Frustrating spins 1/2 and 5/2 on a bow tie

Sites 1, 4 have spin s = 5/2; sites 2, 3, 5 have spin s = 1/2. H = Σ J Sᵢ·Sⱼ over 6 bonds:
J = 1 on 1–2, 1–3, 1–5, 4–5
J = x on 1–4, 2–3
As x rises from 0, bound the first point x* at which the ground state's total spin changes.

Bounds are rounded outwards (lower ones down, upper ones up), and the intercepts and slopes of the states' lines are rounded up. Percentages come from the printed bounds.

Write H = A + xB. For x ≤ 0, Lieb–Mattis applies to the sublattices {1,4} and {2,3,5}, of spins 2×5/2 = 5 and 3×1/2 = 3/2, so S = 7/2. Let E be the lowest energy with S = 7/2, and F that of the other 6 sectors. Certified diagonalization (<0.1 s) gives, at x = 0:
S | multiplets | energy ≥ | slope ⟨B⟩ ≤
1/2 | 6 | −4.392 | −6.599
3/2 | 8 | −5.195 | −3.877
5/2 | 8 | −5.816 | 0.330
7/2 | 8 | −6.413 | 5.794
9/2 | 7 | −4.020 | 5.922
11/2 | 4 | −0.621 | 6.471
13/2 | 1 | 4.999 | 6.501

Split B into solvable pieces:
  S₁·S₄ ≥ −(5/2)×(5/2 + 1) = −8.75
  S₂·S₃ ≥ −(1/2)×(1/2 + 1) = −0.75
So B ≥ −8.75 − 0.75 = −9.5. By Weyl, F ≥ −5.816 − 9.5x while E's state at x = 0 gives E ≤ −6.412 + 5.794x, so x* ≥ 0.596/15.294 ≥ 0.0389.

E and F are concave, so they lie above their chords and below their states' lines ⟨A⟩ + x⟨B⟩. The spin holds while one of E's lines is under F's chords, and has changed once one of F's lines is under E's chords. A coarse scan first finds the spin changed at x = 0.5, so start there.
x = 0.5: E ≥ −4.286 with line −5.053 + 1.537x, and F ≥ −7.828 (S = 1/2) with line −4.26 − 7.133x.
  −6.412 + 5.794x minus F's chord is −0.596 at 0 and 4.313 at 0.5, so x* ≥ 0.5×0.596/4.909 ≥ 0.060.
  S = 5/2's line from x = 0, −5.815 + 0.33x, minus E's chord is 0.598 at 0 and −1.364 at 0.5, so x* ≤ 0.5×0.598/1.962 ≤ 0.153.
x = 0.1: E ≥ −5.848 with line −6.396 + 5.489x, and F ≥ −5.8 (S = 5/2) with line −5.797 − 0.018x.
  [0, 0.1] is safe: at worst, at 0.1, −5.847 < −5.800.
  −6.396 + 5.489x minus F's chord is −0.0471 at 0.1 and 4.1765 at 0.5, so x* ≥ 0.1 + 0.4×0.0471/4.2236 ≥ 0.1044.
  −5.797 − 0.018x minus E's chord is 0.0492 at 0.1 and −1.52 at 0.5, so x* ≤ 0.1 + 0.4×0.0492/1.5692 ≤ 0.1126.
x = 0.115: E ≥ −5.7654 with line −6.3895 + 5.4281x, and F ≥ −5.8 (S = 5/2) with line −5.7907 − 0.08x.
  −6.3895 + 5.4281x minus F's chord is −0.04669 at 0.1 and 0.0347315 at 0.115, so x* ≥ 0.1 + 0.015×0.04669/0.0814215 ≥ 0.1086.
  −5.7907 − 0.08x minus E's chord is 0.0493 at 0.1 and −0.0345 at 0.115, so x* ≤ 0.1 + 0.015×0.0493/0.0838 ≤ 0.1089.

So 0.1086 ≤ x* ≤ 0.1089. The width is 0.28% of the lower end, and Weyl's bound reached 36% of that end. To first order in x, S = 5/2 would cross at (−5.816 + 6.413)/(5.794 − 0.33) ≈ 0.109. Classical spins start to cant near 0.100. Further diagonalization finds a ground state with S = 5/2 at x = 0.11; S = 1/2 at x = 0.5, 1, 1.5, 2, 3, 5 and 10.